Handy–Bessis bounds for the potential 0.5/r + 3r² + 2r⁶ (three dimensions, ℓ = 0)

A particle in three dimensions has H = ½p² + V(r), with V = 0.5/r + 3r² + 2r⁶ and ħ = m = 1. Its angular momentum is ℓ = 0. Bound the lowest level of this sector, E₀.

Bounds, including derived ones, are rounded outwards (lower ones down, upper ones up). Widths come from the printed numbers.

The reduced radial function u obeys −0.5u″ + Uu = Eu, with U = V, and vanishes at the origin like r. The lowest state has no node, so μₜ = ∫rᵗ Gu dr, with G = r, are the moments of a positive measure. For a test function Gh, (H − E)Gh = GR with
  R = −0.5h″ − r⁻¹h′ + (2r⁶ + 3r² + 0.5r⁻¹ − E)h.
At E = E₀, ∫GRu dr = 0. Taking h = rᵗ gives
  2μₜ₊₆ + 3μₜ₊₂ − Eμₜ + 0.5μₜ₋₁ − 0.5t(t + 1)μₜ₋₂ = 0
With μ₀ = 1, in terms of E, μ₁, μ₋₁, μ₂, μ₃, μ₄ and μ₅,
  μ₆ = 0.5E − 0.25μ₋₁ − 1.5μ₂
  μ₇ = −0.25 + 0.5Eμ₁ + 0.5μ₋₁ − 1.5μ₃
  μ₈ = 1.5 − 0.25μ₁ + 0.5Eμ₂ − 1.5μ₄
  μ₉ = 3μ₁ − 0.25μ₂ + 0.5Eμ₃ − 1.5μ₅

Their Hankel matrix must be positive, also when weighted by r⁻¹. For instance,
  μ₄μ₆ − μ₅² = 0.5Eμ₄ − 1.5μ₂μ₄ − 0.25μ₄μ₋₁ − μ₅² ≥ 0
  μ₅μ₇ − μ₆² = (−4E² + 24Eμ₂ − 4μ₅ + 4Eμ₋₁ + 8Eμ₁μ₅ − 36μ₂² − 12μ₂μ₋₁ − 24μ₃μ₅ + 8μ₅μ₋₁ − μ₋₁²)/16 ≥ 0
Where that fails, some h has R > 0, which the integral above forbids at E₀. At E = 4,
  h = r² − 3r + 2.35
  h′ = 2r − 3
  h″ = 2
  R = 2r⁸ − 6r⁷ + 4.7r⁶ + 3r⁴ − 9r³ + 3.05r² + 12.5r − 13.9 + 4.175r⁻¹
R is positive for r > 0, with minimum 0.11 at r ≈ 0.684. As h > 0 too, the local energy E + R/h exceeds E, and E₀ > 4 (Barta).
At E = 6,
  h = r⁴ − 4.6r³ + 6.8r² − 2.7r − 0.76
  h′ = 4r³ − 13.8r² + 13.6r − 2.7
  h″ = 12r² − 27.6r + 13.6
  R = 2r¹⁰ − 9.2r⁹ + 13.6r⁸ − 5.4r⁷ + 1.48r⁶ − 13.8r⁵ + 14.4r⁴ + 20r³ − 55.38r² + 47.2r − 17.19 + 2.32r⁻¹
R is positive for r > 0, with minimum 0.027 at r ≈ 1.03. Here h changes sign at r ≈ 1.37. Kept only where h < 0, so that hR < 0, the test function is a trial state of energy below E, so E₀ < 6.
The table has the best bounds found as more moments are used, each with an exactly checked h. Diagonalization guides the search for E. The interval's width is relative to the first excitation energy in this sector, E₁ − E₀ ≈ 8.34.

moments up to | matrix size | E₀ | width | seconds
r⁶ | 4 | ≥ 1.7 | — | 0.03
r⁸ | 5 | ≥ 4.2 | — | 0.04
r¹⁰ | 6 | [4.8, 5.79] | 0.12 | 0.05
r¹² | 7 | [5.417, 5.62] | 0.024 | 0.05
r¹⁴ | 8 | [5.448, 5.474] | 0.0031 | 0.06
r¹⁶ | 9 | [5.4540, 5.4612] | 8.6×10⁻⁴ | 0.07
r²⁰ | 11 | [5.45864, 5.45899] | 4.2×10⁻⁵ | 0.1
r²⁴ | 13 | [5.458916, 5.4589301] | 1.7×10⁻⁶ | 0.2
r²⁸ | 15 | [5.45892708, 5.45892759] | 6.1×10⁻⁸ | 0.2

With moments up to r¹⁰: without the matrix weighted by r⁻¹, only E₀ ≥ 2.1 is found. Any positive factor may multiply both the measure and the test function, which changes the recursion. With moments up to r¹⁰, and factors scaled to the diagonalized state's size:

factor | E₀ | width
exp(−r) | [5.16, 6.7] | 0.18
exp(−2r) | [5.20, 7.2] | 0.24
exp(−6r) | [4.9, 7.4] | 0.30
exp(−0.7r²) | [5.40, 5.86] | 0.055
exp(−2r²) | [5.22, 5.53] | 0.037
exp(−4r²) | [3.0, 7.0] | 0.48

With the factor exp(−2r²),
  R = −0.5h″ + (4r − r⁻¹)h′ + (2r⁶ − 5r² + 6 + 0.5r⁻¹ − E)h
  2μₜ₊₆ − 5μₜ₊₂ + [2(2t + 3) − E]μₜ + 0.5μₜ₋₁ − 0.5t(t + 1)μₜ₋₂ = 0
At E = 5.41,
  h = r⁶ − 4r⁵ + 5r⁴ − 2.9r³ + 1.5r² + 0.36r + 1.2
  h′ = 6r⁵ − 20r⁴ + 20r³ − 8.7r² + 3r + 0.36
  h″ = 30r⁴ − 80r³ + 60r² − 17.4r + 3
  R = 2r¹² − 8r¹¹ + 10r¹⁰ − 5.8r⁹ − 2r⁸ + 20.72r⁷ + 1.99r⁶ − 67.36r⁵ + 52.45r⁴ + 24.189r³ − 44.565r² + 19.8024r − 3.612 + 0.24r⁻¹
R is positive for r > 0, with minimum 0.0048 at r ≈ 0.494. Also h > 0, so E₀ > 5.41.
At E = 5.55,
  h = r⁴ − 1.6r³ + 0.6r² − 0.6r − 0.71
  h′ = 4r³ − 4.8r² + 1.2r − 0.6
  h″ = 12r² − 9.6r + 1.2
  R = 2r¹⁰ − 3.2r⁹ + 1.2r⁸ − 1.2r⁷ − 6.42r⁶ + 8r⁵ + 13.45r⁴ − 16.42r³ − 2.18r² + 7.23r − 2.4195 + 0.245r⁻¹
R is positive for r > 0, with minimum 0.0071 at r ≈ 0.689. Here h changes sign at r ≈ 1.62, so E₀ < 5.55.

moments up to | E₀ with this factor | width | seconds
r⁶ | ≥ 3.4 | — | 0.02
r⁸ | [5.19, 6.9] | 0.21 | 0.04
r¹⁰ | [5.22, 5.53] | 0.037 | 0.04
r¹² | [5.424, 5.487] | 0.0076 | 0.05
r¹⁴ | [5.4565, 5.469] | 0.0015 | 0.06
r¹⁶ | [5.4570, 5.45931] | 2.8×10⁻⁴ | 0.07
r²⁰ | [5.458904, 5.45899] | 1.0×10⁻⁵ | 0.1
r²⁴ | [5.4589268, 5.4589294] | 3.1×10⁻⁷ | 0.2

Together, these bounds put E₀ in [5.45892708, 5.45892759].

Let E* be the lowest level for ℓ = 1. With test functions r² exp(−2r²) h,
  R = −0.5h″ + (4r − 2r⁻¹)h′ + (2r⁶ − 5r² + 10 + 0.5r⁻¹ − E)h
  2μₜ₊₆ − 5μₜ₊₂ + [2(2t + 5) − E]μₜ + 0.5μₜ₋₁ − 0.5t(t + 3)μₜ₋₂ = 0
  μ₆ = −5 + 0.5E − 0.25μ₋₁ + 2.5μ₂
  μ₇ = −0.25 − 7μ₁ + 0.5Eμ₁ + μ₋₁ + 2.5μ₃
  μ₈ = 2.5 − 0.25μ₁ − 9μ₂ + 0.5Eμ₂ + 2.5μ₄
At E = 8.3,
  h = r⁴ − 6r³ + 10r² − 2r + 7
  h′ = 4r³ − 18r² + 20r − 2
  h″ = 12r² − 36r + 20
  R = 2r¹⁰ − 12r⁹ + 20r⁸ − 4r⁷ + 9r⁶ + 30r⁵ − 32.3r⁴ − 71.7r³ + 45r² + 47.6r − 39.1 + 7.5r⁻¹
R is positive for r > 0, with minimum 0.25 at r ≈ 0.874. Also h > 0, so E* > 8.3.
At E = 8.82,
  h = r⁴ − 1.4r³ + 0.46r² − 0.5r − 1.05
  h′ = 4r³ − 4.2r² + 0.92r − 0.5
  h″ = 12r² − 8.4r + 0.92
  R = 2r¹⁰ − 2.8r⁹ + 0.92r⁸ − r⁷ − 7.1r⁶ + 7r⁵ + 14.88r⁴ − 15.452r³ − 5.2272r² + 10.24r − 3.789 + 0.475r⁻¹
R is positive for r > 0, with minimum 0.024 at r ≈ 0.692. Here h changes sign at r ≈ 1.58, so E* < 8.82.
Moments up to r²⁴ put E* in [8.7235786, 8.7235817], and E* − E₀ in [3.26465101, 3.26465462].